Weighted clusters for the spin-1/2 Heisenberg model on a four-coordinated trigonal net, J = (−1, 0.4)

Spins 1/2 sit on an infinite four-coordinated trigonal net. Its 3D cell has six sites (A1 to A6), and A2(0,−1,0) is A2 shifted by (0,−1,0) cells. Each cell's twelve bonds form two symmetry classes:
class 1, J₁ = −1: A1–A2, A1–A2(0,−1,0), A3–A4, A3–A4(1,1,1), A5–A6, A5–A6(1,0,0) (making chains)
class 2, J₂ = 0.4: A1–A5, A1–A5(0,0,1), A2–A3, A2–A3(0,0,1), A4–A6, A4–A6(0,0,−1) (making chains)
H = Σ J Sᵢ·Sⱼ counts each bond once, with ħ = 1. Bound the ground-state energy per site, e.

Bounds are rounded outwards (lower ones down, upper ones up), and a tiny safety margin can shift even round values. Unless stated otherwise, gaps and percentages come from the printed numbers.

Let c₁, c₂ be the means of ⟨S·S⟩ over each class. Then e = −c₁ + 0.4 c₂. Adding angular momenta shows −c₁ ≥ −1/4 on a bond and 2c₂ ≥ −1 on a two-arm star (A1, A5, A5(0,0,1)). Multiplying by 1 and 0.2 and summing gives e ≥ −0.4500.

Any state bounds e from above. These repeat a unit along the given cell vectors, perhaps with commuting or disjoint gates on top, so that interval arithmetic can evaluate them on the infinite lattice.
optimized unit | repeated by | e ≤
six unentangled spins | (1,0,0) (0,1,0) (0,0,1) | −0.3122
six spins with 12 commuting gates exp(−iθSᶻSᶻ), one a bond, in local axes | (1,0,0) (0,1,0) (0,0,1) | −0.3258
one 12-site cluster | (1,0,0) (0,1,0) (0,0,2) | −0.3238
two 12-site clusters joined by six 4-site gates | (1,2,0) (1,0,1) (0,0,2) | −0.3280

For Anderson's cluster bound, spread one cell's total couplings, −6 for c₁ and 2.4 for c₂, over the matching terms in a cluster, to make an operator W. Averaged over its symmetry copies, ⟨W⟩ = 6e in the ground state, so e ≥ λ/6 for its lowest eigenvalue λ. The weights can be tuned, and other terms added with weights that cancel over equivalent places, since neither changes that average. These are six of 50 clusters tried with tuned weights, each the best trade-off of bound and simplicity in its size range, except V, picked as a weaker contrast:
I, a class-1 bond with four of its six neighbours: A1, A2, A5, A3(0,0,1), A3, A5(0,0,1)
II, a hexagon with two of its twelve neighbours: A1, A2, A3, A2(0,0,−1), A1(0,0,−1), A5, A4, A6
III, a hexagon with four of its twelve neighbours: A1, A2, A3, A4, A6, A5, A1(0,0,−1), A4(0,0,1), A2(0,0,−1), A3(0,0,1)
IV, a hexagon with six of its twelve neighbours: A1, A2, A3, A4, A6, A5, A1(0,0,−1), A4(0,0,1), A2(0,0,−1), A3(0,0,1), A2(0,−1,0), A3(−1,−1,−1)
V, A1 with its four neighbours and eight further sites: A1, A5, A5(0,0,1), A2, A2(0,−1,0), A6, A6(1,0,1), A3(0,−1,0), A3(0,0,1), A6(1,0,0), A6(0,0,1), A4(0,0,1), A4(1,0,1)
VI, a hexagon with eight of its twelve neighbours: A1, A2, A3, A4, A6, A5, A1(0,0,−1), A4(0,0,1), A2(0,0,−1), A3(0,0,1), A5(0,0,1), A6(0,0,−1), A2(0,−1,0), A3(−1,−1,−1)

The table has certified lower bounds on e, with the number of free weights in brackets. The gap is from a row's best bound to the best trial state's energy, relative to that energy's magnitude, 0.3280.
cluster | sites | bonds by class | equal weights | tuned weights | added pair terms | added four-site terms | gap | seconds
I | 6 | 1+4 | −0.4075 | −0.4075 (1) | none free | none free | 24% | <0.1
II | 8 | 4+5 | −0.3795 | −0.3746 (3) | −0.3647 (7) | −0.3614 (25) | 10% | 0.2
III | 10 | 5+7 | −0.3750 | −0.3649 (5) | −0.3603 (13) | −0.3595 (109) | 9.6% | 3
IV | 12 | 7+7 | −0.3774 | −0.3617 (6) | −0.3583 (16) | not run | 9.2% | 0.6
V | 13 | 8+8 | −0.3753 | −0.3653 (6) | −0.3528 (22) | not run | 7.6% | 3
VI | 14 | 7+9 | −0.3806 | −0.3608 (7) | −0.3530 (26) | not run | 7.6% | 6
On V, tuned weights close 21% of the gap from −0.3753 and added pair terms 26%.

Number the sites of VI from 1 to 14. Each row's terms share its weight evenly.
for | terms | equal weight | mean in a ground state of that W | tuned weight
c₁ | 1–2, 3–4 | −12/7 | 0.222 | −2.33
c₁ | 1–13, 4–14 | −12/7 | 0.245 | −0.53
c₁ | 5–6 | −6/7 | 0.180 | −2.03
c₁ | 7–9, 8–10 | −12/7 | 0.225 | −1.11
c₂ | 1–6, 4–5 | 8/15 | −0.191 | 0.96
c₂ | 1–11, 4–12 | 8/15 | −0.490 | 0.16
c₂ | 2–3 | 4/15 | −0.319 | 0.3
c₂ | 2–10, 3–9 | 8/15 | −0.447 | 0.38
c₂ | 5–8, 6–7 | 8/15 | −0.479 | 0.6
Equal weights let c₂ be −0.490 on 1–11 but −0.191 on the equivalent 1–6. Tuning gives these two terms the weights 0.080 and 0.48, and both means become −0.355 in a mixture of the tuned W's lowest states. For total Sᶻ = 0, 1, 2, 3, 4, W's lowest levels are −2.1646, −2.1645, −2.1424, −2.1066, −2.0519, and no other sector goes below the least of them. With these rounded weights, interval Cholesky factorization proves W ≥ −2.1647, so e ≥ −0.3608.

That optimum still tells apart operators that the lattice makes equivalent. Added terms equalize the sets (a), (b) and (c) in turn, each the best of up to four tried, using ten of the 19 further free weights.
set | added terms | mean just before its turn | weight
(a) | S·S on 1–5, 4–6 | −0.149 | 0.31
(a) | S·S on 1–10, 4–9 | −0.188 | −0.17
(a) | S·S on 2–6, 3–5 | −0.147 | 0.06
(a) | S·S on 2–8, 3–7 | −0.165 | 0.14
(a) | S·S on 7–12, 8–11 | 0.024 | −0.05
(a) | S·S on 11–13, 12–14 | −0.410 | −0.29
(b) | S·S on 1–3, 2–4 | −0.168 | −0.02
(b) | S·S on 2–11, 3–12 | −0.189 | −0.13
(b) | S·S on 5–7, 6–8 | −0.164 | 0
(b) | S·S on 5–10, 6–9 | −0.134 | 0.25
(b) | S·S on 5–14, 6–13 | −0.183 | −0.1
(c) | S·S on 7–11, 8–12 | −0.340 | −0.03
(c) | S·S on 9–10 | −0.199 | 0.03
The nine earlier weights are now −3.07, −1.68, −1.22, −0.03, 0.87, 0.47, 0.32, 0.37, 0.37. With this rounding, W ≥ −2.1230, so e ≥ −0.3539, a gain of 0.0069. With unrounded weights, the three steps bring 77%, 18% and 5% of the gain. The table's −0.3530 comes from a separate certificate, with all 26 free weights tuned to seven decimals.

The best lower bound is the table's entry for V with added pair terms, whose certificate isn't printed. So −0.3528 ≤ e ≤ −0.3280, which is 0.0158 to 0.0406 below the unentangled state's −0.3122. Diagonalizing 18 sites with periods (1,1,−1) (1,0,1) (0,1,1) gives an uncertified −0.3472.
uncertified mean | optimum of cluster V | best trial state | difference × coefficient in e
c₁ | 0.2192 | 0.2228 | −0.0036
c₂ | −0.3339 | −0.2631 | 0.0283
The last column adds up to 0.0247, which differs from cluster V's gap of 0.0248 owing to rounding.

Retuning cluster IV, without added terms, at other values of J₂ gives these bounds, beside its uncertified means:
J₂ | e ≥ | c₁ | c₂
−0.2 | −0.3001 | 0.25 | 0.25
0 | −0.2501 | 0.25 | −0.03
0.2 | −0.2961 | 0.24 | −0.28
0.6 | −0.4398 | 0.19 | −0.41
0.8 | −0.5245 | 0.18 | −0.43
1.2 | −0.7037 | 0.15 | −0.46
Used as a trial state at another J₂, the original ground state has energy e + (c₂)(J₂ − 0.4), which can't be below that row's bound. Since e ≤ −0.3280, J₂ = 1.2 gives c₂ ≥ (−0.7037 + 0.3280)/0.8 ≥ −0.470 and J₂ = 0 gives c₂ ≤ (−0.2501 + 0.3280)/(−0.4) ≤ −0.194.